BeB⁸⁺ at a bond length of 2, lowest δ state: a moment bootstrap for the energy, and which identities to add

An electron moves around two fixed nuclei on the z axis: A, of charge 5, at z = −1, and B, of charge 4, at z = 1. The boron nucleus is A, not B. The electron's distances are a from A and b from B. E is the lowest level with angular momentum 2 about the z axis. In atomic units, without the constant Coulomb energy between A and B,
  H = −∇²/2 + V, with V = −5/a − 4/b.
A large variational calculation gives E ≈ −3.13760 (computed), and the continuum for this symmetry starts at 0. The task is to prove a lower bound without a basis set.

The configurations are |a − b| ≤ 2 ≤ a + b. Let c = (a² + b² − 4)/(2ab), the cosine of the angle between the directions to A and B. The lowest state is unique and has no nodes beyond those that its symmetry forces, so it is χ times a function of a and b, where χ = (x + iy)². As ∇²χ = 0, ∇²(χf) = χΔf, where Δf = ∇²f + 2∇χ·∇f/χ. Then
  |∇a|² = 1, |∇b|² = 1, ∇a·∇b = c, Δa = 6/a, Δb = 6/b.

Let ψ be the lowest state, ⟨X⟩ the mean of X with weight |ψ|², and g = ∇ ln(ψ/χ). For any function f, ⟨f(H − E)⟩ = 0, which after integrating by parts reads
  ⟨f|g|²/2 + f(V − E) − Δf/4⟩ = 0.
For any vector field Y, integrating by parts gives
  ⟨Y·g + div Y/2⟩ = 0,
where div includes the weight |χ|², so that div(h∇v) = ∇h·∇v + hΔv. Here Y and ∇f must stay bounded near the charges, have no jumps, and grow at most like a power, so that no boundary term is left. The bootstrap keeps a few of these identities, forgets that they come from a wave function, and allows any probability distribution of the configuration and of g that satisfies them. The bound is the lowest energy of any allowed distribution. An identity that this distribution already satisfies can't improve it alone. One that it violates may not either, if other distributions tie with it. To prove a bound, add the identities with multipliers, so that f and Y become sums. Completing the square in g gives
  ⟨f(V − E) − Δf/4 + div Y/2 − |Y|²/(2f)⟩ ≤ 0, provided that f ≥ 0.
So if the function in these brackets is nowhere negative with E₀ in place of E, then (E − E₀)⟨f⟩ ≥ 0, and E ≥ E₀. “Proved” means that this was verified rigorously for all configurations by Bernstein subdivision. Proved bounds are rounded down, and the gaps and their percentages come from the bounds and E as printed. Limits are for ε → 0⁺, and a vanishing probability can still add to a mean that is large there. The distributions are rounded, so they meet even the kept identities only to within about 3% of their terms.

Each round scans a list of 28 simple identities for single additions, taking each f with its matching Y. It also looks for groups, by adding all the identities up to some degree and, if they gain, dropping the least useful in turn. It sets aside additions that gain too little, are numerically doubtful, or would bring more than 6 new identities or 17 in all. Of the rest it keeps the one with the largest estimate of ln(old gap/new gap)/(n + 1), even if another has a better bound. Here n is the number of identities added, and the gap is to the computed E. Any other additions shown are picked afterwards, and only if their bounds are worse and don't nearly tie. The tests on the distributions also come afterwards, and play no part in the choice.

Start with (1), (2) and (3):
  (1) f = 1: ⟨|g|²⟩/2 − 5⟨1/a⟩ − 4⟨1/b⟩ − E = 0.
  (2) Y = ∇a: ⟨∇a·g⟩ + 3⟨1/a⟩ = 0.
  (3) Y = ∇b: ⟨∇b·g⟩ + 3⟨1/b⟩ = 0.
With f = 1 and Y = 1.67∇a + 1.334∇b, E ≥ −4.52 is proved, which leaves a gap of 1.4 to the computed E.
The allowed distribution with the lowest energy is about this one (computed), which no wave function has:
  probability 1 at a = 2, b = 4 (on the axis, on the side of A), with g = −1.67∇a − 1.33∇b
  probability 0.75ε at a = 2 + ε, b = ε (at B), with g = −1.67∇a − 1.33∇b
  probability 0.5ε at a = ε, b = 2 + ε (at A), with g = −1.67∇a − 1.33∇b

Round 1. Some of the candidate identities, tested on this distribution with E = −4.52:
  (4) f = ab: ⟨ab|g|²⟩/2 − 3⟨a/b⟩/2 − 3⟨b/a⟩/2 − 4⟨a⟩ − 5⟨b⟩ − ⟨c⟩/2 − E⟨ab⟩ = 0.
    Here the left side is 36.0 − 3.0 − 4.5 − 8.0 − 20.0 − 0.5 + 36.2 ≈ 36.2.
  (5) Y = ab∇a: ⟨ab∇a·g⟩ + 7⟨b⟩/2 + ⟨ac⟩/2 = 0.
    Here the left side is −24.0 + 14.0 + 1.0 ≈ −9.0.
  (6) Y = ab∇b: ⟨ab∇b·g⟩ + 7⟨a⟩/2 + ⟨bc⟩/2 = 0.
    Here the left side is −24.0 + 7.0 + 2.0 ≈ −15.0.
  (7) f = b: ⟨b|g|²⟩/2 − 3⟨1/b⟩/2 − 4 − 5⟨b/a⟩ − E⟨b⟩ = 0.
    Here the left side is 18.0 − 1.5 − 4.0 − 15.0 + 18.1 ≈ 15.6.
  (8) Y = b∇a: ⟨b∇a·g⟩ + 3⟨b/a⟩ + ⟨c⟩/2 = 0.
    Here the left side is −12.0 + 9.0 + 0.5 ≈ −2.5.
  (9) Y = b∇b: ⟨b∇b·g⟩ + 7/2 = 0.
    Here the left side is −12.0 + 3.5 ≈ −8.5.
  (10) Y = a∇a: ⟨a∇a·g⟩ + 7/2 = 0.
    Here the left side is −6.00 + 3.50 ≈ −2.50.
  (11) f = a: ⟨a|g|²⟩/2 − 3⟨1/a⟩/2 − 5 − 4⟨a/b⟩ − E⟨a⟩ = 0.
    Here the left side is 9.00 − 1.50 − 5.00 − 8.00 + 9.04 ≈ 3.54.
  (12) Y = a∇b: ⟨a∇b·g⟩ + 3⟨a/b⟩ + ⟨c⟩/2 = 0.
    Here the left side is −6.00 + 6.00 + 0.50 ≈ 0.50.
  (13) f = b²: ⟨b²|g|²⟩/2 − 7/2 − 5⟨b²/a⟩ − 4⟨b⟩ − E⟨b²⟩ = 0.
    Here the left side is 72.0 − 3.5 − 50.0 − 16.0 + 72.3 ≈ 74.8.
  (14) Y = b²∇a: ⟨b²∇a·g⟩ + 3⟨b²/a⟩ + ⟨bc⟩ = 0.
    Here the left side is −48.0 + 30.0 + 4.0 ≈ −14.0.
  (15) Y = b²∇b: ⟨b²∇b·g⟩ + 4⟨b⟩ = 0.
    Here the left side is −48.0 + 16.0 ≈ −32.0.
Adding identities to those kept so far would give (computed):
  (4), (5) and (6): no gain (meaning under about 1% of what is left to gain)
  (7), (8), (9) and (10): E ≥ −3.18
  (10), (11) and (12): E ≥ −3.63
  (13), (14) and (15): E ≥ −3.67
Keep (7), (8), (9) and (10). Leaving one of them out would give, for example (computed):
  (7), (8) and (9) alone: E ≥ −3.62
  (7), (8) and (10) alone: E ≥ −3.24
With f = 1 + 0.207b and Y = (0.362 − 0.19a + b)∇a + (1.905 − 0.3b)∇b, E ≥ −3.18 is proved, which leaves a gap of 0.042.
The allowed distribution with the lowest energy is about this one (computed), which no wave function has:
  probability 0.502 at a = 2.13, b = 1.4 (on the side of B), with g = −1.05∇a − 1.15∇b
  probability 0.47 at a = 1.66, b = 2.54 (on the side of A), with g = −1.7∇a − 0.749∇b
  probability 0.016 at a = 5, b = 7 (on the axis, on the side of A), with g = −2.62∇a + 0.08∇b
  probability 0.012 at a = 0.15, b = 1.85 (between A and B, on the side of A), with g = −1.58∇a − 0.976∇b

Round 2. Some of the candidate identities, tested on this distribution with E = −3.18:
  (12) as above.
    Here the left side is −3.31 + 3.25 + 0.25 ≈ 0.19.
Adding identities to those kept so far would give (computed):
  (12): E ≥ −3.166
Keep (12). With f = 1 + 0.306b and Y = (1.27 − 0.35a + 0.8b)∇a + (1.014 + 0.4a − 0.08b)∇b, E ≥ −3.168 is proved, which leaves a gap of 0.030.
The allowed distribution with the lowest energy is about this one (computed), which no wave function has:
  probability 0.59 at a = 2.09, b = 1.54 (on the side of B), with g = −1.2∇a − 1.17∇b
  probability 0.41 at a = 1.25, b = 2.38 (on the side of A), with g = −1.58∇a − 0.766∇b
  probability 0.15ε at a = 1/ε + 2, b = 1/ε (far away, on the axis, on the side of B), with g = −1.47∇a − 1.05∇b

Round 3. Some of the candidate identities, tested on this distribution with E = −3.168:
  (11) as above.
    Here the left side is 4.07 − 0.92 − 5.00 − 4.06 + 6.01 ≈ 0.10.
  (4) as above.
    Here the left side tends to +∞.
  (5) as above.
    Here the left side tends to −∞.
  (6) as above.
    Here the left side tends to −∞.
  (16) f = a³: ⟨a³|g|²⟩/2 − 6⟨a⟩ − 4⟨a³/b⟩ − 5⟨a²⟩ − E⟨a³⟩ = 0.
    Here the left side tends to +∞.
  (17) Y = a³∇a: ⟨a³∇a·g⟩ + 9⟨a²⟩/2 = 0.
    Here the left side tends to −∞.
  (18) Y = a³∇b: ⟨a³∇b·g⟩ + 3⟨a³/b⟩ + 3⟨a²c⟩/2 = 0.
    Here the left side tends to −∞.
Adding identities to those kept so far would give (computed):
  (11): E ≥ −3.1627
  (4), (5) and (6): E ≥ −3.1486
  (16), (17) and (18): E ≥ −3.1515
Keep (4), (5) and (6). Leaving one of them out would give, for example (computed):
  (4) and (5) alone: E ≥ −3.1531
  (4) and (6) alone: E ≥ −3.1515
With f = 1 + 0.0227b + 0.006ab and Y = (1.1195 − 0.26a + 0.34b + 0.046ab)∇a + (0.8765 + 0.3a − 0.13b − 0.06ab)∇b, E ≥ −3.1489 is proved, which leaves a gap of 0.011.
The allowed distribution with the lowest energy is about this one (computed), which no wave function has:
  probability 0.466 at a = 1.27, b = 2.15 (on the side of A), with g = −1.55∇a − 0.764∇b
  probability 0.24 at a = 1.89, b = 1.17 (on the side of B), with g = −1.08∇a − 1.11∇b
  probability 0.21 at a = 2.1, b = 3.1 (on the side of A), with g = −1.74∇a − 0.643∇b
  probability 0.084 at a = 4.3, b = 2.3 (on the axis, on the side of B), with g = −1.11∇a − 1.15∇b
  probability 0.015ε² at a = 1/ε + 2, b = 1/ε (far away, on the axis, on the side of B), with g = −7.67∇a + 10∇b

Round 4. Some of the candidate identities, tested on this distribution with E = −3.1489:
  (11) as above.
    Here the left side is 3.89 − 0.92 − 5.00 − 3.85 + 5.82 ≈ −0.06.
  (19) Y = a²∇a: ⟨a²∇a·g⟩ + 4⟨a⟩ = 0.
    Here the left side is −8.07 + 7.39 ≈ −0.68.
Adding identities to those kept so far would give (computed):
  (11): E ≥ −3.1463
  (19): E ≥ −3.1442
Keep (19). With f = 1 + 0.0134b + 0.007ab and Y = (1.372 − 0.26a + 0.2b − 0.018a² + 0.061ab)∇a + (0.6216 + 0.4a − 0.09b − 0.06ab)∇b, E ≥ −3.1444 is proved, which leaves a gap of 0.0068.
The allowed distribution with the lowest energy is about this one (computed), which no wave function has:
  probability 0.37 at a = 1.12, b = 2.12 (on the side of A), with g = −1.56∇a − 0.705∇b
  probability 0.22 at a = 2.77, b = 2.04 (on the side of B), with g = −1.19∇a − 1.13∇b
  probability 0.22 at a = 2.3, b = 3.1 (on the side of A), with g = −1.59∇a − 0.765∇b
  probability 0.19 at a = 1.83, b = 1.11 (on the side of B), with g = −1.15∇a − 1.1∇b
  probability 0.0041ε² at a = 1/ε + 2, b = 1/ε (far away, on the axis, on the side of B), with g = −6.14∇a + 8.57∇b

Round 5. Some of the candidate identities, tested on this distribution with E = −3.1444:
  (13) as above.
    Here the left side is 10.8 − 3.5 − 14.3 − 8.5 + 15.5 ≈ 0.0.
  (14) as above.
    Here the left side is −9.73 + 8.59 + 1.15 ≈ 0.01.
  (15) as above.
    Here the left side is −8.39 + 8.50 ≈ 0.11.
  (20) f = a²: ⟨a²|g|²⟩/2 − 7/2 − 4⟨a²/b⟩ − 5⟨a⟩ − E⟨a²⟩ = 0.
    Here the left side is 8.5 − 3.5 − 8.0 − 9.4 + 12.4 ≈ 0.0.
  (21) Y = a²∇b: ⟨a²∇b·g⟩ + 3⟨a²/b⟩ + ⟨ac⟩ = 0.
    Here the left side is −6.99 + 5.99 + 1.01 ≈ 0.01.
  (16) as above.
    Here the left side tends to +∞.
  (17) as above.
    Here the left side tends to +∞.
  (11) as above.
    Here the left side is 3.92 − 0.91 − 5.00 − 3.88 + 5.90 ≈ 0.03.
  (18) as above.
    Here the left side tends to +∞.
Adding identities to those kept so far would give (computed):
  (13), (14) and (15): E ≥ −3.1425
  (20) and (21): E ≥ −3.1425
  (11): no gain
  (16), (17) and (18): E ≥ −3.1418
Keep (16), (17) and (18). Leaving one of them out would give, for example (computed):
  (16) and (17) alone: E ≥ −3.1422
  (16) and (18) alone: E ≥ −3.1422
With f = 1 + 0.1677b − 0.06ab + 0.0068a³ and Y = (1.2015 − 0.169a + 0.49b − 0.002a² − 0.09ab + 0.007a³)∇a + (0.8132 + 0.3a − 0.04b − 0.08ab + 0.01a³)∇b, E ≥ −3.1419 is proved, which leaves a gap of 0.0043.
The allowed distribution with the lowest energy is about this one (computed), which no wave function has:
  probability 0.36 at a = 2.3, b = 2.9 (on the side of A), with g = −1.46∇a − 0.834∇b
  probability 0.29 at a = 1.83, b = 1.26 (on the side of B), with g = −1.2∇a − 1.07∇b
  probability 0.27 at a = 1.04, b = 2.13 (on the side of A), with g = −1.52∇a − 0.709∇b
  probability 0.08 at a = 3.23, b = 1.89 (on the side of B), with g = −1.06∇a − 1.32∇b
  probability 0.067ε³ at a = 1/ε, b = 1/ε + 2 (far away, on the axis, on the side of A), with g = −1.03∇a − 1.47∇b

Round 6. Some of the candidate identities, tested on this distribution with E = −3.1419:
  (22) f = b³: ⟨b³|g|²⟩/2 − 6⟨b⟩ − 5⟨b³/a⟩ − 4⟨b²⟩ − E⟨b³⟩ = 0.
    Here the left side is 27.4 − 12.8 − 34.1 − 20.0 + 39.5 ≈ 0.0.
  (23) Y = b³∇a: ⟨b³∇a·g⟩ + 3⟨b³/a⟩ + 3⟨b²c⟩/2 = 0.
    Here the left side is −24.9 + 20.4 + 4.5 ≈ 0.0.
  (24) Y = b³∇b: ⟨b³∇b·g⟩ + 9⟨b²⟩/2 = 0.
    Here the left side is −22.1 + 22.5 ≈ 0.4.
  (11) as above.
    Here the left side is 3.90 − 0.90 − 5.00 − 3.90 + 5.96 ≈ 0.06.
Adding identities to those kept so far would give (computed):
  (22), (23) and (24): E ≥ −3.1407
  (11): E ≥ −3.1406
Keep (11). With f = 1 + 0.16a + 0.2795b − 0.11ab + 0.008a³ and Y = (1.0833 + 0.042a + 0.756b + 0.026a² − 0.178ab − 0.002a³)∇a + (0.9541 + 0.407a + 0.011b − 0.14ab + 0.022a³)∇b, E ≥ −3.1408 is proved, which leaves a gap of 0.0032.
One more round was tried, but did not end in a better proved bound.

With 16 identities, the gap is 0.23% of the first one, and 0.10% of the binding energy.